A two-dimensional donor in a magnetic field, with a flux line: moment bounds

In effective atomic units H = ½(p + A)² − 1/r in the continuum plane, with A_φ = 0.25r + (1/3)/r and no spin. Enclose E, the lowest level that goes as e^(imφ) with m = 0 and vanishes at the origin.

Bounds are rounded outwards (lower ones down, upper ones up). Gaps and percentages come from the printed numbers.

The radial potential is (1/18)/r² − 1/r + 1/12 + 0.03125r². Without the charge, the lowest radial function is g = r^(1/3) exp(−0.125r²), at 5/12. Write E = 5/12 − b. Then b > 0, and dropping the r² term gives b ≤ 79/75.

The true radial function ψ is positive, so μⱼ = ∫rʲgψ dr are moments of a positive measure. Testing the equation against rʲg gives (b + 0.25j)μⱼ₊₁ = μⱼ + ½j(j + 2/3)μⱼ₋₁. From μ₀ = 1,
  μ₁ = 1/b
  μ₂ = (μ₁ + (5/6)μ₀)/(b + 0.25) = (12 + 10b)/[3b(1 + 4b)]
  μ₃ = (μ₂ + (8/3)μ₁)/(b + 0.5) = (40 + 84b)/[3b(1 + 4b)(1 + 2b)]
  μ₄ = (μ₃ + (11/2)μ₂)/(b + 0.75) = (424 + 1084b + 440b²)/[3b(1 + 4b)(1 + 2b)(3 + 4b)]
  μ₅ = (μ₄ + (28/3)μ₃)/(b + 1) = (4632 + 14788b + 10728b²)/[9b(1 + 4b)(1 + 2b)(3 + 4b)(1 + b)]
  μ₆ = (μ₅ + (85/6)μ₄)/(b + 1.25) = (90608 + 315512b + 301992b² + 74800b³)/[9b(1 + 4b)(1 + 2b)(3 + 4b)(1 + b)(5 + 4b)]

So every Hankel determinant of the moments is positive. Each is cleared of positive factors here, and solved within the interval left so far.
  μ₀μ₂ − μ₁²: −3 + 10b² > 0, so b ≥ 0.54772.
  μ₁μ₃ − μ₂²: −6 + 51b + 107b² − 50b³ > 0, which gains nothing at this precision.
  3×3, from μ₀ to μ₄: −90 + 261b − 1668b² − 14124b³ − 14128b⁴ + 19088b⁵ + 22400b⁶ > 0, so b ≥ 0.85481.
  3×3, from μ₁ to μ₅: −504 − 5526b + 34275b² + 313239b³ + 680008b⁴ + 299356b⁵ − 517160b⁶ − 417600b⁷ > 0, which gains nothing at this precision.
  4×4, from μ₀ to μ₆: −433620 + 336852b + 40737627b² + 298810296b³ + 957408192b⁴ + 933560064b⁵ − 2923891376b⁶ − 10101815552b⁷ − 10518489472b⁸ + 1160347648b⁹ + 11084688128b¹⁰ + 8399257600b¹¹ + 2050048000b¹² > 0, so b ≥ 0.97815.

Exact root isolation continues this, with abs(b) taken at the last upper bound:
last moment | degree in b | b ≥ | b ≤ | gap/abs(b) | seconds
μ₂ | 2 | 0.54 | 1.06 | 0.52 | <0.001
μ₃ | 3 | 0.54 | 1.06 | 0.52 | 0.001
μ₄ | 6 | 0.85 | 1.06 | 0.21 | 0.002
μ₅ | 7 | 0.85 | 1.06 | 0.21 | 0.004
μ₆ | 12 | 0.978 | 1.054 | 0.076 | 0.006
μ₇ | 14 | 0.978 | 1.021 | 0.043 | 0.007
μ₈ | 20 | 1.001 | 1.021 | 0.020 | 0.01
μ₉ | 22 | 1.0019 | 1.0071 | 0.0052 | 0.02
μ₁₀ | 30 | 1.0050 | 1.0071 | 0.0021 | 0.03
μ₁₁ | 33 | 1.00503 | 1.00558 | 5.5e-4 | 0.03
μ₁₂ | 42 | 1.00538 | 1.00558 | 2.0e-4 | 0.08
μ₁₃ | 45 | 1.005381 | 1.005436 | 5.5e-5 | 0.1
μ₁₄ | 56 | 1.005416 | 1.005436 | 2.0e-5 | 0.2
So −0.588770 ≤ E ≤ −0.588749. First-order theory gives b ≈ √0.25·Γ(5/6)/Γ(4/3) ≈ 0.6320, which understates the binding by 37%.